A one-dimensional cluster A₃B₃ with contact forces

The real line holds three bosons A of mass 2 and three bosons B of mass 9. H = Σpᵢ²/2mᵢ + Σgᵢⱼδ(xᵢ − xⱼ) over 15 pairs (ħ = 1), where g(AA) = −3, g(AB) = −1 and g(BB) = −1. Is A₃B₃ stable, and where is the bottom E of its spectrum?

Decimal bounds, including those on the margin of stability, are rounded outwards (lower ones down, upper ones up). Percentages come from the printed bounds.

A pair of reduced mass μ has the cusp exp(−κ|x|), with κ = −μg: κ(AA) = 3 × 1 = 3, κ(AB) = 1 × 18/11 = 18/11 and κ(BB) = 1 × 9/2 = 9/2. So A₂ is bound at −½ × 3 × 3 = −9/2, AB is bound at −½ × 18/11 × 1 = −9/11 and B₂ is bound at −½ × 9/2 × 1 = −9/4.

Hall–Post: the internal kinetic energy is the sum of the pairs' relative ones with weights (mᵢ + mⱼ)/33, and each weight divides that pair's energy. That gives E ≥ −3 × (9/2)/(4/33) − 9 × (9/11)/(1/3) − 3 × (9/4)/(6/11) = −6417/44 ≥ −145.8410.

Barta: E is at least the least Hψ/ψ of any positive ψ. The product ψ of the 15 cusps cancels every δ, and decays in each gap at the rate a = Σκ of the pairs spanning it. With vᵢ = −∂ᵢ ln ψ/mᵢ, the ten orderings up to reflection have
ordering | a | v | Hψ/ψ = −Σ½mv² | probability, rounded to sum to 1
AAABBB | 120/11, 174/11, 162/11, 207/11, 153/11 | −60/11, −27/11, 6/11, −5/11, 6/11, 17/11 | −540/11 | 0.1857
AABABB | 120/11, 174/11, 255/11, 207/11, 153/11 | −60/11, −27/11, −9/11, 24/11, 6/11, 17/11 | −612/11 | 0.1180
AABBAB | 120/11, 174/11, 255/11, 237/11, 153/11 | −60/11, −27/11, −9/11, 2/11, 42/11, 17/11 | −7776/121 | 0.1031
AABBBA | 120/11, 174/11, 255/11, 237/11, 120/11 | −60/11, −27/11, −9/11, 2/11, 13/11, 60/11 | −9072/121 | 0.1314
ABAABB | 120/11, 237/11, 255/11, 207/11, 153/11 | −60/11, −13/11, −9/11, 24/11, 6/11, 17/11 | −6480/121 | 0.0866
ABABAB | 120/11, 237/11, 255/11, 237/11, 153/11 | −60/11, −13/11, −9/11, 2/11, 42/11, 17/11 | −684/11 | 0.0757
ABABBA | 120/11, 237/11, 255/11, 237/11, 120/11 | −60/11, −13/11, −9/11, 2/11, 13/11, 60/11 | −8820/121 | 0.0965
ABBAAB | 120/11, 237/11, 255/11, 237/11, 153/11 | −60/11, −13/11, −2/11, 9/11, 42/11, 17/11 | −684/11 | 0.0757
BAAABB | 153/11, 237/11, 255/11, 207/11, 153/11 | −17/11, −42/11, −9/11, 24/11, 6/11, 17/11 | −5184/121 | 0.0680
BAABAB | 153/11, 237/11, 255/11, 237/11, 153/11 | −17/11, −42/11, −9/11, 2/11, 42/11, 17/11 | −6228/121 | 0.0593
The least value, in AABBBA, proves E ≥ −9072/121 ≥ −74.9753. The probabilities go as 1/Πa, and averaging with their unrounded values gives E ≤ −59.2097.

The v need not be a gradient. Squaring ∂ᵢ + mᵢvᵢ proves E ≥ −max Σ½mv² whenever the separation speeds of two neighbours, before and after their exchange, add up to at least −2g: 6 for AA, 2 for AB and 2 for BB. The optimum rounds to this, with v reversed and negated in mirror images.
ordering | v | Σ½mv²
AAABBB | −6.03, −3.03, −0.03, −0.33, 0.67, 1.67 | 60.60285
AABABB | −5.68, −2.68, −0.89, 1.41, 0.71, 1.71 | 60.42425
AABBAB | −5.44, −2.44, −0.81, 0.19, 2.89, 1.74 | 60.6384
AABBBA | −5.2, −2.2, −0.78, 0.22, 1.22, 4.37 | 60.6303
ABAABB | −5.35, −1.49, −1.28, 1.72, 0.79, 1.79 | 60.43665
ABABAB | −5.08, −1.38, −1.01, 0.23, 3.16, 1.81 | 60.3624
ABABBA | −4.83, −1.32, −0.74, 0.26, 1.26, 4.61 | 60.4178
ABBAAB | −4.88, −1.34, −0.34, 0.42, 3.42, 1.91 | 60.70405
BAAABB | −2.12, −3.98, −0.98, 2.02, 0.88, 1.88 | 60.4956
BAABAB | −2, −3.7, −0.7, 0.3, 3.44, 1.9 | 60.6636
In AABBBA, for instance, AA has 2 × 3 = 6, AB has 1.42 + 0.58 = 2 with ABABBA, BB has 2 × 1 = 2 and BA has 3.15 − 1.15 = 2 with AABBAB. Hence E ≥ −60.70405.

For an upper bound, let the rate in a gap depend freely on the two groups that it separates: a = 10.4 for A–A₂B₃, 15.6 for B–A₃B₂, 15.9 for A₂–AB₃, 22.2 for AB–A₂B₂, 21 for B₂–A₃B, 16.3 for A₃–B₃ and 24 for A₂B–AB₂.
ordering | probability, rounded to sum to 1 | v | Σ½mv² | contacts Σga
AAABBB | 0.1663 | −5.2, −2.75, −0.2, −47/90, 0.6, 26/15 | 51.01 | −31.2 − 47.7 − 16.3 − 21 − 15.6 = −131.8
AABABB | 0.1130 | −5.2, −2.75, −0.9, 1.5, 0.6, 26/15 | 55.64 | −31.2 − 15.9 − 24 − 21 − 15.6 = −107.7
AABBAB | 0.1068 | −5.2, −2.75, −0.9, 0.2, 3.3, 26/15 | 62.84 | −31.2 − 15.9 − 24 − 22.2 − 15.6 = −108.9
AABBBA | 0.1603 | −5.2, −2.75, −0.9, 0.2, 59/45, 5.2 | 73.20 | −31.2 − 15.9 − 24 − 22.2 − 10.4 = −103.7
ABAABB | 0.0809 | −5.2, −59/45, −0.9, 1.5, 0.6, 26/15 | 52.98 | −10.4 − 22.2 − 72 − 21 − 15.6 = −141.2
ABABAB | 0.0765 | −5.2, −59/45, −0.9, 0.2, 3.3, 26/15 | 60.18 | −10.4 − 22.2 − 24 − 22.2 − 15.6 = −94.4
ABABBA | 0.1148 | −5.2, −59/45, −0.9, 0.2, 59/45, 5.2 | 70.54 | −10.4 − 22.2 − 24 − 22.2 − 10.4 = −89.2
ABBAAB | 0.0765 | −5.2, −59/45, −0.2, 0.9, 3.3, 26/15 | 60.18 | −10.4 − 22.2 − 24 − 66.6 − 15.6 = −138.8
BAAABB | 0.0539 | −26/15, −3.3, −0.9, 1.5, 0.6, 26/15 | 42.61 | −15.6 − 66.6 − 72 − 21 − 15.6 = −190.8
BAABAB | 0.0510 | −26/15, −3.3, −0.9, 0.2, 3.3, 26/15 | 49.81 | −15.6 − 66.6 − 24 − 22.2 − 15.6 = −144
The unrounded entries give E ≤ −59.8345, and sums of 3, 8 and 24 such functions, which lack in–out correlation between identical particles, give −59.9120, −59.9890 and −60.0266 (1.4 s).

Against E ≤ −60.0266, relative gaps are 143% for Hall–Post, 25% for Barta and 0.86% for the unrounded v, whose bound is −60.5434 (40 ms). Uncertified, the optimum's multipliers (and the trial state) give probability 0.195 (0.169) to AABBBA, 0.145 (0.160) to AAABBB and 0.134 (0.119) to ABABBA, the trial state's three likeliest orderings, while ⟨δ⟩ is 5.33 (5.24) for AA, 5.47 (5.40) for AB and 7.94 (8.02) for BB.

The same bound on the fragments gives thresholds of at least −38.8744 for B + A₃B₂, at least −30.5792 for A + A₂B₃, at least −27.5903 for B₂ + A₃B, −27 for A₃ + B₃, at least −19.3414 for A₂ + AB₃, at least −16.5638 for AB + A₂B₂ and at least −12.7655 for A₂B + AB₂. So A₃B₃ is stable, by at least 21.1522, or about 35% of |E|.